4-state Potts model on the diamond lattice, with J₁, J₂ and J₄

The infinite diamond lattice has sites (0,0,0), (1,1,1), repeated with periods (2,2,0), (2,0,2) and (0,2,2), with metric R² = x² + y² + z². Each site has one of 4 colours s, and H = Σ J δ(sᵢ, sⱼ), counting each pair once, with couplings labelled by symmetry class.

class | R² | example | pairs per site
1 | 3 | (0,0,0) to (1,1,1) | 2
2 | 8 | (0,0,0) to (2,2,0) | 6
4 | 16 | (0,0,0) to (4,0,0) | 3

Bound the ground-state energy per site, E₀, for (J₁, J₂, J₄) = (−4, 2, 1), (−5, 1, 1), (8, 3, −1), (8, 2, −1) and (20, 5, −6).

With spatial averages P = ⟨δ(sᵢ, sⱼ)⟩, the energy per site is E = 2J₁P₁ + 6J₂P₂ + 3J₄P₄. An inequality that holds in every state of a small cluster can be averaged over all the cluster's symmetry images. That makes it a linear constraint on these moments in any configuration, periodic or not. Below, a, b, c, … are the values on a cluster's sites, in order, and brackets give the classes of their pairs. Each step adds a constraint that the last optimum violates, and minimizes E again. The steps were picked from a wider search, with the final certificate known.

For (−4, 2, 1), E = −8P₁ + 12P₂ + 3P₄. Term by term, E ≥ −8 at the moments (P₁, P₂, P₄) = (1, 0, 0).
On the triangle a (0,0,0), b (2,2,0), c (1,1,1) [ac, bc in class 1; ab in 2], weights 1, 1, −1 give ⟨Σ N²⟩ = 3 − 4P₁ + 2P₂ ≥ 1, or L₁ = 1 − 2P₁ + P₂ ≥ 0. Here N is the total weight of the sites of one colour, and 4 integers with a given sum have the least Σ N² when as equal as possible. It was −1 at the last optimum; now linear programming gives E ≥ −4 at (1/2, 0, 0).
On the tetrahedron a (0,0,0), b (2,2,0), c (1,1,1), d (2,0,2) [ac, bc, cd in 1; ab, ad, bd in 2], weights 1, 1, −1, 1 give ⟨Σ N²⟩ = 4 − 6P₁ + 6P₂ ≥ 1+1, or L₂ = 1 − 3P₁ + 3P₂ ≥ 0. It was −1/2; now E ≥ −8/3 at (1/3, 0, 0).
On the centred tetrahedron a (0,0,0), b (2,2,0), c (1,1,1), d (2,0,2), e (0,2,2) [ac, bc, cd, ce in 1; ab, ad, ae, bd, be, de in 2], weights 1, 1, −1, 1, 1 give ⟨Σ N²⟩ = 5 − 8P₁ + 12P₂ ≥ 1+1+1, or L₃ = 1 − 4P₁ + 6P₂ ≥ 0. It was −1/3; now E ≥ −2 at (1/2, 1/6, 0).
The certificate is E + 2 = 2L₃ + 3P₄, in which no term is negative. From above, a search of periodic cells suggests colour 1 at (0,0,0), (1,1,1); colour 2 at (2,2,0), (3,3,1); colour 3 at (0,4,0), (1,5,1); otherwise colour 4, with periods (2,0,2), (2,4,−2), (−2,4,2) (8-site cell). Per cell 8 of 16, 8 of 48 and 0 of 24 pairs are alike, which matches the optimum, so E₀ = −2.
Relative to the ordering energy (a uniformly random configuration’s energy minus this one’s), 7/4 + 2 = 15/4, the gap went 160%, 53%, 18%, 0, and dropping one constraint reopens it to 18% (L₃). For general couplings the multipliers are −2J₁ − 4J₂ on L₂, J₁ + 3J₂ on L₃ and 3J₄ on P₄. Varying J₄ alone, the proof holds for J₄ ≥ 0. Below 0 the structure is beaten by colour 1 at (0,0,0), (3,3,1); colour 2 at (1,1,1), (2,0,2); colour 3 at (2,2,0), (1,3,3); otherwise colour 4, with periods (4,0,0), (0,4,0), (0,0,4) (8-site cell), with moments (1/4, 0, 1).

For (−5, 1, 1), E = −10P₁ + 6P₂ + 3P₄. With L₁ to L₃, E ≥ −14/3 at (2/3, 1/3, 0).
On the sites of L₃, weights 1, 1, −2, 1, 1 give ⟨Σ N²⟩ = 8 − 16P₁ + 12P₂ ≥ 1+1, or L₄ = 3 − 8P₁ + 6P₂ ≥ 0. It was −1/3; now E ≥ −9/2 at (3/4, 1/2, 0).
The certificate is E + 9/2 = 3L₁ + (1/2)L₄ + 3P₄. Take colour 1 where x + y − z ≡ 0, 1 mod 8; otherwise colour 2 (4-site cell). Per cell 6 of 8, 12 of 24 and 0 of 12 pairs are alike, which matches the optimum, so E₀ = −9/2.
Relative to the ordering energy, −1/4 + 9/2 = 17/4, the gap went 3.9%, 0, and dropping one constraint reopens it to 12% (L₁) or 3.9% (L₄). The simpler choice of colour 1 everywhere has moments (1, 1, 1), so the certificate's nonzero terms are L₄ = 1 and P₄ = 1, and it lies (1/2)·1 + 3·1 = 7/2 above the lower bound.

For (8, 3, −1), E = 16P₁ + 18P₂ − 3P₄. With L₁ to L₄, E ≥ −3 at (0, 0, 1).
On the sites of L₃, unit weights give ⟨Σ N²⟩ = 5 + 8P₁ + 12P₂ ≥ 4+1+1+1, or L₅ = −1 + 4P₁ + 6P₂ ≥ 0. It was −1; now E ≥ 0 at (0, 1/6, 1).
On a (1,−1,−1), b (0,0,0), c (4,0,0), d (2,2,0), e (1,1,1), f (2,0,2) [ab, be, de, ef in 1; ae, bd, bf, cd, cf, df in 2; ac, ad, af, ce in a further class 3, with R² = 11; bc in 4], weights 1, 2, −1, 1, 1, 1 give ⟨Σ N²⟩ = 9 + 12P₁ + 8P₂ − 4P₄ ≥ 4+1+1+1, or L₆ = 1 + 6P₁ + 4P₂ − 2P₄ ≥ 0. It was −1/3; now E ≥ 2/5 at (1/10, 1/10, 1).
On a (1,−1,−1), b (3,1,−1), c (2,−2,0), d (0,0,0), e (4,0,0), f (2,2,0), g (3,−1,1), k (1,1,1), with [ab] for δ(a, b), add these lines, whose means follow the arrows:
  2([ac] + [ad] + [be] + [bf] + [cg] + [dk] + [eg] + [fk]) → 16P₁
  2([ab] + [ag] + [ak] + [bg] + [bk] + [gk]) + [ce] + [df] → 14P₂
  −2([cf] + [de]) → −4P₄
Over 4⁸ states the least sum is 0, so L₇ = 8P₁ + 7P₂ − 2P₄ ≥ 0. It was −1/2; now E ≥ 1 at (1/4, 0, 1).
The certificate is E − 1 = L₅ + (3/2)L₇ + (3/2)P₂. Take colour 1 at (0,0,0), (3,3,1); colour 2 at (1,1,1), (2,0,2); colour 3 at (2,2,0), (1,3,3); otherwise colour 4, with periods (4,0,0), (0,4,0), (0,0,4) (8-site cell). Per cell 4 of 16, 0 of 48 and 24 of 24 pairs are alike, which matches the optimum, so E₀ = 1.
Relative to the ordering energy, 31/4 − 1 = 27/4, the gap went 59%, 15%, 8.9%, 0, and dropping one constraint reopens it to 15% (L₅) or 8.9% (L₇). As P₄ = 1 + L₅ − (1/2)L₇ − (5/2)P₂, and P₄ ≤ 1 always, any configuration within ε of E₀ has 1 − (5/3)ε ≤ P₄ ≤ 1.

For (8, 2, −1), E = 16P₁ + 12P₂ − 3P₄. With L₁ to L₇, E ≥ 1/4 at (0, 1/6, 7/12).
On a (2,0,−2), b (1,−1,−1), c (3,1,−1), d (2,−2,0), e (0,0,0), f (4,0,0), g (2,2,0), k (3,−1,1), l (1,1,1), m (2,0,2), add:
  4([ab] + [ac] + [bd] + [be] + [cf] + [cg] + [dk] + [el] + [fk] + [gl] + [km] + [lm]) → 48P₁
  4([bc] + [bk] + [bl] + [ck] + [cl] + [kl]) + [ad] + [ae] + [af] + [ag] + [de] + [df] + [dm] + [eg] + [em] + [fg] + [fm] + [gm] → 36P₂
  −3([am] + [dg] + [ef]) → −9P₄
Over 4¹⁰ states the least sum is 2, so L₈ = −2 + 48P₁ + 36P₂ − 9P₄ ≥ 0. It was −5/4; now E ≥ 2/3 at (0, 1/6, 4/9).
The certificate is E − 2/3 = (1/3)L₈. Take colour 1 where 3x − z ≡ 0 mod 12; colour 2 for 6; colour 3 for 4, 10; otherwise colour 4 (12-site cell). Per cell 0 of 24, 16 of 72 and 24 of 36 pairs are alike, and the moments are (0, 2/9, 2/3), so E₀ = 2/3.
Relative to the ordering energy, 25/4 − 2/3 = 67/12, the gap went 7.5%, 0, and dropping one constraint reopens it to 7.5% (L₈). The simpler choice of colour 1 at (0,0,0), (3,3,1); colour 2 at (1,1,1), (2,0,2); colour 3 at (2,2,0), (1,3,3); otherwise colour 4, with periods (4,0,0), (0,4,0), (0,0,4) (8-site cell) has moments (1/4, 0, 1), so the certificate's nonzero term is L₈ = 1, and it lies (1/3)·1 = 1/3 above the lower bound.

For (20, 5, −6), E = 40P₁ + 30P₂ − 18P₄. With L₁ to L₈, E ≥ −53/6 at (0, 11/36, 1).
On the sites of L₈, add:
  4([ab] + [ac] + [bd] + [be] + [cf] + [cg] + [dk] + [el] + [fk] + [gl] + [km] + [lm]) → 48P₁
  4([bc] + [bk] + [bl] + [ck] + [cl] + [kl]) + [ad] + [ae] + [af] + [ag] + [de] + [df] + [dm] + [eg] + [em] + [fg] + [fm] + [gm] → 36P₂
  −4([am] + [dg] + [ef]) → −12P₄
Over 4¹⁰ states the least sum is 0, so L₉ = 4P₁ + 3P₂ − P₄ ≥ 0. It was −1/12; now E ≥ −8 at (0, 1/3, 1).
The certificate is E + 8 = 10L₉ + 8(1 − P₄). Take colour 1 where y ≡ 0 mod 4; colour 2 for 3; colour 3 for 1; otherwise colour 4 (4-site cell). Per cell 0 of 8, 8 of 24 and 12 of 12 pairs are alike, which matches the optimum, so E₀ = −8.
Relative to the ordering energy, 13 + 8 = 21, the gap went 4.0%, 0, and dropping one constraint reopens it to 4.0% (L₉). For general couplings the multipliers are 2J₂ on L₉, 2J₁ − 8J₂ on P₁ and −2J₂ − 3J₄ on (1 − P₄). Varying J₂ alone, the proof holds for 0 ≤ J₂ ≤ 5. Below 0 the structure is beaten by colour 1 where x ≡ 0 mod 2; otherwise colour 2 (2-site cell), with moments (0, 1, 1). Above 5 it is beaten by colour 1 at (0,0,0), (3,3,1); colour 2 at (1,1,1), (2,0,2); colour 3 at (2,2,0), (1,3,3); otherwise colour 4, with periods (4,0,0), (0,4,0), (0,0,4) (8-site cell), with moments (1/4, 0, 1).

The searches whose results were kept took 1 s.